Temple and Schur bounds for Cr₄ as an open chain of 4

All 4 sites are Cr³⁺ (s = 3/2). H = Σ J Sᵢ·Sⱼ over 3 bonds (model values, cm⁻¹):
J = 6 on 1–2, 2–3
J = 5 on 3–4
Bound E(S), the lowest energy of total spin S, and find the ground state's spin.

Bounds are rounded outwards (lower ones down, upper ones up), and the squared elements w and the terms of Schur's sum are rounded up. Errors and differences come from the printed numbers.

With S(…) summing spins, H is H₀ = 6 S(1,3)·S₂ plus V = 5 S₃·S₄. If S(1,3) and S(1,2,3) have spins a and b, H₀ has Kambe's levels ε = −3 a(a+1) + 3 b(b+1) − 11.25. Also 5 S₃·S₄ ≥ −5×(3/2)×(3/2 + 1) = −18.75.

By Weyl, a sector's nth level is at least its nth ε − 18.75; ρ is this bound for n = 2. Its first Kambe state has ⟨H⟩ = η ≥ E, where each bond of V adds J × projection factors × the dot product of the groups it joins. V's squared elements w to other states follow from 6j symbols, and only nonzero ones are listed. Temple gives E ≥ η − Σw/(ρ − η) if η < ρ. The Schur complement gives E ≥ L if L < ρ and Σ w/(ε − 18.75 − L) ≤ η − L.

S = 0, 4 multiplets: (a, b) = (3, 3/2) at ε = −36, (2, 3/2) at −18, (1, 3/2) at −6, (0, 3/2) at 0.
  η = −36 + 5×(4/5)×(−15/4) = −51, and ρ = −36.75.
  To (2, 3/2) at −18: w = 5²×63/80 < 19.69
  Temple: E ≥ −51 − 19.69/14.25 ≥ −52.382.
  Schur: L = −52.269 works, as 19.69/15.519 ≤ 1.2688 ≤ 1.269.

S = 1, 9 multiplets: (a, b) = (3, 3/2) at ε = −36, (2, 1/2) at −27, (3, 5/2) at −21, (2, 3/2) at −18, …
  η = −36 + 5×(4/5)×(−11/4) = −47, and ρ = −45.75.
  To (2, 1/2) at −27: w = 5²×7/8 = 21.875
  To (3, 5/2) at −21: w = 5²×9/25 = 9
  To (2, 3/2) at −18: w = 5²×847/2000 < 10.588
  To (2, 5/2) at −3: w = 5²×9/1000 = 0.225
  Temple: E ≥ −47 − 41.688/1.25 ≥ −80.351, worse than Weyl's −54.75.
  Schur: L = −51.962 works, as 21.875/6.212 + 9/12.212 + 10.588/15.212 + 0.225/30.212 ≤ 3.52142 + 0.73699 + 0.69603 + 0.00745 = 4.96189 ≤ 4.962.

S = 2, 11 multiplets: (a, b) = (3, 3/2) at ε = −36, (2, 1/2) at −27, (3, 5/2) at −21, (2, 3/2) at −18, …
  η = −36 + 5×(4/5)×(−3/4) = −39, and ρ = −45.75.
  To (2, 1/2) at −27: w = 5²×63/40 = 39.375
  To (3, 5/2) at −21: w = 5²×21/25 = 21
  To (2, 3/2) at −18: w = 5²×63/2000 = 0.7875
  To (2, 5/2) at −3: w = 5²×21/1000 = 0.525
  Temple fails, as η ≥ ρ.
  Schur: L = −50.118 works, as 39.375/4.368 + 21/10.368 + 0.7875/13.368 + 0.525/28.368 ≤ 9.0145 + 2.0255 + 0.059 + 0.0186 = 11.1176 ≤ 11.118.

S = 3, 10 multiplets: (a, b) = (3, 3/2) at ε = −36, (3, 5/2) at −21, (2, 3/2) at −18, (1, 3/2) at −6, …
  η = −36 + 5×(4/5)×(9/4) = −27, and ρ = −39.75.
  To (3, 5/2) at −21: w = 5²×24/25 = 24
  To (2, 3/2) at −18: w = 5²×567/2000 = 7.0875
  To (2, 5/2) at −3: w = 5²×3/125 = 0.6
  Temple fails, as η ≥ ρ.
  Schur: L = −41.584 works, as 24/1.834 + 7.0875/4.834 + 0.6/19.834 ≤ 13.0862 + 1.4662 + 0.0303 = 14.5827 ≤ 14.584.

Diagonalization certifies −51.7929 ≤ E(0) ≤ −51.7928. Errors from that upper end, relative to η − E ≈ −51 + 51.7928 = 0.7928, with Schur and Ritz keeping the lowest Kambe states exactly:
  Weyl: ≥ −54.75 (373%)
  Temple: ≥ −52.382 (74%)
  1 state: ≥ −52.269 (60%), ≤ −51 (100%)
  2 states: ≥ −51.817 (3.1%), ≤ −51.749 (5.5%)
  3 states: ≥ −51.7944 (0.20%), ≤ −51.7905 (0.29%)
Second-order perturbation theory, −51 − 19.69/18 ≈ −52.094, is too low by 38% of η − E.

For other spins Weyl gives E(4) ≥ −39.75 from (3, 5/2), E(5) ≥ −18.75 from (3, 7/2), E(6) ≥ 8.25 from (3, 9/2). That leaves S = 0 and 1 open. With every sector diagonalized, E(0) ≤ −51.7928 and any other spin has E ≥ −49.2526, so 0 is lowest, by at least 2.5402 cm⁻¹.